Barta's bound for the XXZ model on a 16-site fragment of the triangular lattice

For 16 spins 1/2, H = Σ (−SᵢˣSⱼˣ − SᵢʸSⱼʸ − 0.5 SᵢᶻSⱼᶻ) over 27 bonds: the path 1–2–…–5, the path 9–10–…–14, 1–3, 3–5, 4–6, 4–7, 5–7, 5–8, 6–7, 6–10, 6–11, 7–8, 7–11, 7–12, 8–12, 8–13, 9–15, 10–15, 13–16, 14–16. Bound the lowest energy E with total Sᶻ = 0, and the step from E to the lowest energy with Sᶻ = 1.

Bounds are rounded outwards (lower ones down, upper ones up) unless marked “about”, and the stars' minima are rounded down. Errors and the step's range come from the printed bounds.

Every exchange element is −1/2, though the graph has odd loops, so E ≥ min Hψ/ψ for any ψ > 0 on the 12,870 configurations with 8 spins down. If a counts antiparallel bonds, ψ = 1 has Hψ/ψ = −3.375 − 0.25a. As a is at most 18 and averages 27×2×8×8/(16×15) = 72/5, −7.875 ≤ E ≤ −6.975.

Take ψ = tᵃ with t = 1.05. Exchanging an antiparallel bond's spins adds −½t^(the change in a) to the diagonal energy. The worst configuration at each a:
a | configurations | down spins of the worst | Hψ/ψ
18 | 1602 | {1,3,6,7,8,9,11,14} | 1.125 − ½(12 + 6t⁻²) ≥ −7.597
16 | 4068 | {1,5…10,14} | 0.625 − ½(4t² + 12) ≥ −7.580
14 | 3840 | {1,4…9,14} | 0.125 − ½(2t⁴ + 6t² + 5 + t⁻²) ≥ −7.352
12 | 2280 | {1,2,7,8,9,11,12,13} | −0.375 − ½(2t⁴ + 8t² + 2) ≥ −7.001
10 | 846 | {1,2,6,7,8,10,11,12} | −0.875 − ½(4t⁴ + 6t²) ≥ −6.614
8 | 210 | {1,2,3,4,6,7,11,12} | −1.375 − ½(4t⁴ + 4t²) ≥ −6.012
6 | 24 | {1…8} | −1.875 − ½(4t⁴ + 2t²) ≥ −5.409
So E ≥ −7.597. Raising t worsens the row a = 16, and lowering it a = 18. Numerically, those values of a hold 46% and 28% of the true state's weight.

For comparison, a star of d bonds with Sᶻ = m has its lowest level at −Δ/4 − ½√((d+1)²/4 + (Δ² − 1)m²) if |m| ≤ (d − 1)/2, where Δ = −0.5 is the zz coupling. Its polarized states, at Δd/4, lie higher. H is half the sum of the stars of 2, 4 and 6 bonds around every site, with the minima 0.125 − ½√(1.5² − 0.75×0.5²), 0.125 − ½√(2.5² − 0.75×0.5²) and 0.125 − ½√(3.5² − 0.75×0.5²), so E ≥ ½(−6×0.594 − 9×1.107 − 1.612) = −7.5695.

The eigenvector certifies −7.21289 ≤ E ≤ −7.21288. Barta's and Rayleigh's bounds, each optimized, with parameters counted after symmetry and errors relative to that upper end:
  tᵃ (1 parameter): −7.588 (5.2%) and −7.121 (1.3%)
  a factor per bond (6 parameters, 0.1 s): −7.464 (3.5%) and −7.189 (0.33%)
  + pairs at distance 2 (11 parameters, 0.1 s): −7.303 (1.2%) and −7.2115 (0.019%)
  + all pairs (14 parameters, 0.2 s): −7.242 (0.40%) and −7.21267 (0.0029%)
Rayleigh's best t is about 1.116, and at its unrounded value Barta's bound is about −8.1.

With 7 spins down, such functions give [−7.194, −7.15517]. So by them alone the step lies between −7.194 + 7.21267 = 0.01867 and −7.15517 + 7.242 = 0.08683. That sector's eigenvector certifies [−7.15542, −7.15541], and the two eigenvectors narrow the difference to [0.05746, 0.05748].